A moment hierarchy for spins 3/2 on a polyhedron of 24 triangles and 6 quadrilaterals

All 20 sites have spin s = 3/2. H = Σ J Sᵢ·Sⱼ over 48 bonds:
J = 1 on the path 1–2–…–20, 1–6, 1–17, 1–19, 2–4, 2–5, 2–6, 3–16, 3–17, 4–11, 4–12, 5–7, 5–11, 6–8, 7–9, 7–10, 8–19, 8–20, 9–14, 9–20, 10–13, 11–13, 12–15, 12–16, 13–15, 14–20, 15–18, 16–18, 17–19, 18–20
It has 1.1×10¹² states and 8 site symmetries. Enclose its ground-state energy E₀.

Bounds are rounded outwards (lower ones down, upper ones up). Gaps and percentages come from the printed bounds.

Luttinger–Tisza. As a matrix, J + diag(μ) ⪰ 0 for μ = 2.85 on {1,3,10,14}, 2.2 on {2,9,13,17}, 2.04 on {4,6,7,11,15,16,19,20} and 3.76 on {5,8,12,18}. Then H + ½Σ μSᵢ² is a sum of squares, and E₀ ≥ −½Σ μ s(s+1) = −½(4×2.85×3.75 + 4×2.2×3.75 + 8×2.04×3.75 + 4×3.76×3.75) ≥ −96.675. With s² instead, unentangled states have ⟨H⟩ ≥ −58.005.

Or split H into solvable pieces and their symmetry images, and add up the minima. S(A) sums the spins on the sites A:
  (1/4) S₁·S(2,6,17,19) ≥ −(1/4)×(3/2)×(6 + 1) = −21/8; likewise S₃·S(2,4,16,17), S₁₀·S(7,9,11,13) and S₁₄·S(9,13,15,20)
  (1/4) S₅·S(2,4,7,11) ≥ −(1/4)×(3/2)×(6 + 1) = −21/8 [8 images]
  (3/8) S(1,2,6)² ≥ (3/8)×(1/2)×(3/2) = 9/32 [8 images]
  (1/8) S(2,4,5)² ≥ (1/8)×(1/2)×(3/2) = 3/32 [8 images]
  (1/4) S(4,5,11)² ≥ (1/4)×(1/2)×(3/2) = 3/16 [8 images]
Pairs in several pieces get their full J: 3/4 + 1/4 = 1 on 1–2, 1–6, 2–4; 4×1/4 = 1 on 2–5; 1/2 + 2×1/4 = 1 on 4–5, 4–12; 2×1/2 = 1 on 4–11 (and pairs equivalent by symmetry). Subtract the squares' s(s+1) terms, 18×(15/4) = 135/2. So E₀ ≥ −4×21/8 − 8×21/8 + 8×9/32 + 8×3/32 + 8×3/16 − 135/2 = −189/2. Luttinger–Tisza's optimum would make 0.25 S₅·S(2,4,7,11) ≈ −2.95, below its minimum.

From above, couple spins of sizes a and b to c (a ⊗ b → c), step by step. In a coupled state Sᵢ acts as gᵢS(A) (projection theorem), with g = 1 at first. Joining A to B adds the energy K times the product S(A)·S(B), where K = Σ J gᵢgⱼ over the bonds between them:
  Align S(1,3,5,8,10,12,14,18) to 12: g = 1/8.
  Align S(2,7,11,15,17,20) to 9: g = 1/6.
  Align S(4,6,9,13,16,19) to 9: g = 1/6.
  S(2,7,11,15,17,20) with S(4,6,9,13,16,19), 9 ⊗ 9 → 13: product (182 − 90 − 90)/2 = 1, K = 12×1×(1/6)×(1/6) = 1/3, energy 1/3; g scales by 1/2 and 1/2.
  S(1,3,5,8,10,12,14,18) with S(2,4,6,7,9,11,13,15,16,17,19,20), 12 ⊗ 13 → 1: product (2 − 156 − 182)/2 = −168, K = 36×1×(1/12)×(1/8) = 0.375, energy −63.
So E₀ ≤ 1/3 − 63 = −188/3, with S = 1.

Matrix-product states of spin 1 keeping 10, 30, 100 and 300 multiplets (73 s) certify E₀ ≤ −64.954, −67.634, −69.012 and −69.412. From below, minimize ⟨H⟩ over moments that obey ⟨O†O⟩ ≥ 0 for O in a growing span of operators, and two commutator conditions that any ground state meets. Quadratics are Sᵢ·Sⱼ, Sᵢ×Sⱼ and the symmetric traceless tensors SᵢᵃSⱼᵇ (also with i = j). Gaps are relative to the best trial energy, −69.412:
  the identity and the 20 spins, which is Luttinger–Tisza with the best μ (33 moments, <0.1 s): E₀ ≥ −96.616, gap 39%
  + quadratics on the 48 bonds (571 moments, 0.6 s): E₀ ≥ −73.272, gap 5.6%
  + quadratics on 124 pairs within distance 2 (2108 moments, 7 s): E₀ ≥ −72.035, gap 3.8%
  + quadratics on all 190 pairs (2441 moments, 17 s): E₀ ≥ −71.768, gap 3.4%
  + ⟨[H, Sᵢ·Sⱼ×Sₖ]⟩ = 0 (2441 moments, 16 s): E₀ ≥ −71.699, gap 3.3%
  + ⟨[O†, [H, O]]⟩ ≥ 0 (2441 moments, 39 s): E₀ ≥ −71.397, gap 2.9%
So −3.5699 ≤ E₀/20 ≤ −3.4706. Entanglement gains at least −58.005 + 69.412 = 11.407, and the enclosure's width, 1.985, is 17% of that.

The quadratics gain 24.848 in reaching −71.768. That bound falls to −74.653 (12% of the gain lost) without Sᵢ·Sⱼ, falls to −87.216 (62% of the gain lost) without Sᵢ×Sⱼ and falls to −71.788 (under 1% of the gain lost) without the tensors.

Uncertified mean ⟨Sᵢ·Sⱼ⟩ in the last relaxation (trial state in brackets), for 58 of the 190 pairs:
  distance 1: −1.83 (−1.87) on 8 pairs like 1–2, −1.93 (−1.92) on 8 pairs like 1–6, −0.49 (−0.21) on 8 pairs like 2–4, −1.91 (−1.99) on 4 pairs like 2–5, −1.32 (−1.46) on 8 pairs like 4–5, −0.40 (−0.05) on 4 pairs like 4–11, −2.20 (−2.20) on 8 pairs like 4–12
  distance 2: 1.67 (1.92) on 2 pairs like 1–3
  distance 3: −1.08 (−1.20) on 4 pairs like 1–9
  distance 4: −0.59 (−1.02) on 4 pairs like 1–13
The pieces' gap of 36% arises as the trial state's unrounded correlations give 0.25 S₁·S(2,6,17,19) ≈ −1.89 against −2.625, 0.25 S₅·S(2,4,7,11) ≈ −1.96 against −2.625, 0.375 S(1,2,6)² ≈ 1.22 against 9/32, 0.125 S(2,4,5)² ≈ 0.49 against 3/32 and 0.25 S(4,5,11)² ≈ 0.96 against 0.1875.

With ⟨H⟩ at most the trial energy, quadratics and commutators certify that in any ground state ⟨Sᵢ·Sⱼ⟩, averaged over the 4 pairs like 4–11, is in [−1.9, 1.45], which leaves its sign open. Likewise S(S+1) ≤ 17.5, so the total spin is at most 3.